Weighted clusters for the spin-1/2 ring-exchange model on a six-coordinated hexagonal net, J = (1, 1, 1), K = 0.2

Spins 1/2 sit on an infinite six-coordinated hexagonal net. Its 3D cell has six sites (A1 to A6), and A5(0,0,−1) is A5 shifted by (0,0,−1) cells. Each cell's 18 bonds form three symmetry classes:
class 1, J₁ = 1: A1–A3, A1–A5(0,0,−1), A2–A4, A2–A6, A3–A5, A4–A6(0,0,−1) (making chains)
class 2, J₂ = 1: A1–A1(1,1,0), A2–A2(1,0,0), A3–A3(0,1,0), A4–A4(0,1,0), A5–A5(1,0,0), A6–A6(1,1,0) (making chains)
class 3, J₃ = 1: A1–A2, A1–A4(−1,0,0), A2–A3(0,−1,0), A3–A6(−1,0,0), A4–A5(0,−1,−1), A5–A6 (making chains)
H = Σ J Sᵢ·Sⱼ + K Σ R counts each bond once, with K = 0.2 and ħ = 1. Each cell has a term R on the rings A1–A1(1,1,0)–A4(0,1,0)–A5(0,0,−1), A1–A2–A2(−1,0,0)–A4(−1,0,0), A1–A2–A3(0,−1,0)–A3, A2–A3(0,−1,0)–A6(−1,−1,0)–A6, A3–A5–A5(−1,0,0)–A6(−1,0,0) and A4–A4(0,1,0)–A5(0,0,−1)–A6(0,0,−1). It is the cyclic permutation of the four spins plus its inverse. Bound the ground-state energy per site, e.

Bounds are rounded outwards (lower ones down, upper ones up). Unless stated otherwise, gaps and percentages come from the printed numbers.

Let c₁, c₂, c₃ be the means of ⟨S·S⟩ over each class and r that of ⟨R⟩ over the rings. Then e = c₁ + c₂ + c₃ + 0.2 r. One bond has S·S = −3/4, 1/4 at total spin 0, 1, with levels −0.75, 0.25. R lies between −2 and 2. Term by term, e ≥ −3 × 0.75 − 0.4 = −2.6500.

Any state bounds e from above. These repeat a unit along the given cell vectors, perhaps with commuting or disjoint gates on top, so that interval arithmetic can evaluate them on the infinite lattice.
optimized unit | repeated by | e ≤
24 unentangled spins | (2,0,0) (0,2,0) (0,0,1) | −0.5419
one 16-site and one 8-site cluster | (2,0,0) (0,2,0) (0,0,1) | −0.6250
one 16-site and one 8-site cluster joined by six 4-site gates | (2,0,0) (0,2,0) (0,0,1) | −0.6657

For Anderson's cluster bound, spread one cell's total couplings, 6 for c₁, 6 for c₂, 6 for c₃ and 1.2 for r, over the matching terms in a cluster, to make an operator W. Averaged over its symmetry copies, ⟨W⟩ = 6e in the ground state, so e ≥ λ/6 for its lowest eigenvalue λ. The weights can be tuned, and other terms added with weights that cancel over equivalent places, since neither changes that average. These are five of 46 clusters tried with tuned weights, each the best trade-off of bound and simplicity in its size range, except V, picked as a weaker contrast:
I, a square with two of its 16 neighbours: A1, A2, A3(0,−1,0), A3, A6, A5
II, a square with four of its 16 neighbours: A1, A2, A3(0,−1,0), A3, A6, A6(−1,−1,0), A5, A2(−1,0,0)
III, a square with seven of its 16 neighbours: A1, A2, A3(0,−1,0), A3, A2(−1,0,0), A6(−1,0,0), A6, A6(−1,−1,0), A4(−1,0,0), A5, A4
IV, a pentagon with eight of its 19 neighbours: A1, A2, A6, A5, A3, A3(0,−1,0), A6(−1,0,0), A2(−1,0,0), A6(−1,−1,0), A3(1,0,0), A5(1,0,0), A4(−1,0,0), A5(−1,0,0)
V, a hexagon with seven of its 23 neighbours: A1, A2, A6, A3(1,0,0), A3(1,1,0), A1(1,1,0), A2(1,1,0), A6(1,1,0), A3, A5, A3(0,−1,0), A5(1,0,0), A5(1,1,0)

The table has certified lower bounds on e, with the number of free weights in brackets. The gap is from a row's best bound to the best trial state's energy, relative to 0.7157, that state's depth below the infinite-temperature energy 0.05.
cluster | sites | bonds by class | equal weights | tuned weights | added pair terms | added four-site terms | gap | seconds
I | 6 | 3+1+3 | −1.3311 | −1.1661 (4) | −1.1237 (5) | none free | 64% | 0.1
II | 8 | 3+3+4 | −1.1542 | −1.0779 (8) | −1.0684 (13) | −1.0561 (28) | 55% | 0.4
III | 11 | 6+3+6 | −1.1197 | −1.0271 (14) | −0.9986 (32) | not run | 47% | 1
IV | 13 | 6+5+8 | −1.0901 | −0.9872 (20) | −0.9594 (44) | not run | 41% | 7
V | 13 | 7+5+7 | −1.1003 | −1.0344 (19) | −0.9991 (49) | not run | 47% | 9
On IV, tuned weights close 24% of the gap from −1.0901 and added pair terms 6.6%.

Number the sites of III from 1 to 11. Each row's terms share its weight evenly.
for | terms | equal weight | mean in a ground state of that W | tuned weight
c₁ | 1–4 | 1 | −0.052 | 0.97
c₁ | 2–7 | 1 | −0.131 | 1.39
c₁ | 2–11 | 1 | −0.594 | 0.72
c₁ | 4–10 | 1 | −0.168 | 1.01
c₁ | 5–6 | 1 | −0.587 | 1.07
c₁ | 5–9 | 1 | −0.203 | 0.84
c₂ | 2–5 | 2 | −0.233 | 3.6
c₂ | 3–4 | 2 | −0.650 | 1.87
c₂ | 7–8 | 2 | −0.677 | 0.53
c₃ | 1–2 | 1 | −0.073 | 1.57
c₃ | 1–9 | 1 | −0.578 | 0.67
c₃ | 2–3 | 1 | −0.015 | 1.83
c₃ | 3–8 | 1 | −0.067 | 0.6
c₃ | 4–6 | 1 | −0.098 | 0.79
c₃ | 7–10 | 1 | −0.140 | 0.54
r | 1–2–3–4 | 0.4 | −0.695 | 0.49
r | 1–2–5–9 | 0.4 | −0.751 | 0.35
r | 2–3–8–7 | 0.4 | −0.782 | 0.36
Equal weights let c₃ be −0.578 on 1–9 but −0.015 on the equivalent 2–3. Tuning gives these two terms the weights 0.67 and 1.8, and both means become −0.095 in a mixture of the tuned W's lowest states. For total Sᶻ = 1/2, 3/2, 5/2, 7/2, 9/2, W's lowest levels are −6.1637, −6.1619, −6.0390, −4.9434, −2.2354, and no other sector goes below the least of them. With these rounded weights, interval Cholesky factorization proves W ≥ −6.1637, so e ≥ −1.0273. The table's −1.0271 comes from a separate certificate, with the weights tuned to seven decimals.

That optimum still tells apart operators that the lattice makes equivalent. Added terms equalize the sets (a), (b) and (c) in turn, each the best of up to four tried, using six of the 18 further free weights.
set | added terms | mean just before its turn | weight
(a) | S·S on 6–8 | 0.156 | 0.38
(a) | S·S on 9–11 | −0.448 | −0.38
(b) | S·S on 1–11 | 0.078 | 0.15
(b) | S·S on 4–5 | −0.084 | 0.11
(b) | S·S on 4–7 | −0.128 | −0.26
(c) | S·S on 1–5 | 0.102 | 0.35
(c) | S·S on 2–4 | 0.087 | −0.53
(c) | S·S on 3–7 | 0.103 | 0.29
(c) | S·S on 6–10 | −0.023 | −0.11
The 18 earlier weights are now 0.3, 1.98, 1.32, 0.42, 0.83, 1.15, 4.26, 0.86, 0.88, 1.96, 0.75, 1.75, 0.74, 0.43, 0.37, 0.35, 0.37, 0.48. With this rounding, W ≥ −6.0214, so e ≥ −1.0036, a gain of 0.0237. With unrounded weights, the three steps bring 79%, 14% and 8% of the gain (101% in all, owing to rounding). The table's −0.9986 comes from a separate certificate, with all 32 free weights tuned to seven decimals.

The best lower bound is the table's entry for IV with added pair terms, whose certificate isn't printed. So −0.9594 ≤ e ≤ −0.6657, which is 0.1238 to 0.4175 below the unentangled state's −0.5419. Diagonalizing 18 sites with periods (2,1,0) (1,2,0) (0,0,1) gives an uncertified −0.7507.
uncertified mean | optimum of cluster IV | best trial state | difference × coefficient in e
c₁ | −0.2976 | −0.1355 | 0.1621
c₂ | −0.3604 | −0.2610 | 0.0994
c₃ | −0.1522 | −0.2487 | −0.0965
r | −0.7456 | −0.1029 | 0.1285
The last column adds up to 0.2935, which differs from cluster IV's gap of 0.2937 owing to rounding.

Retuning cluster IV, without added terms, at other values of K gives these bounds, beside its uncertified means:
K | e ≥ | c₁ | c₂ | c₃ | r
−0.4 | −1.2674 | −0.29 | −0.33 | −0.30 | 0.89
−0.2 | −1.1018 | −0.30 | −0.35 | −0.30 | 0.76
0 | −0.9704 | −0.31 | −0.37 | −0.29 | 0.50
0.4 | −1.1715 | −0.27 | −0.34 | −0.14 | −1.05
0.6 | −1.3971 | −0.23 | −0.30 | −0.15 | −1.20
1 | −1.9015 | −0.18 | −0.23 | −0.18 | −1.30
Used as a trial state at another K, the original ground state has energy e + (r)(K − 0.2), which can't be below that row's bound. Since e ≤ −0.6657, K = 1 gives r ≥ (−1.9015 + 0.6657)/0.8 ≥ −1.545 and K = −0.4 gives r ≤ (−1.2674 + 0.6657)/(−0.6) ≤ 1.003.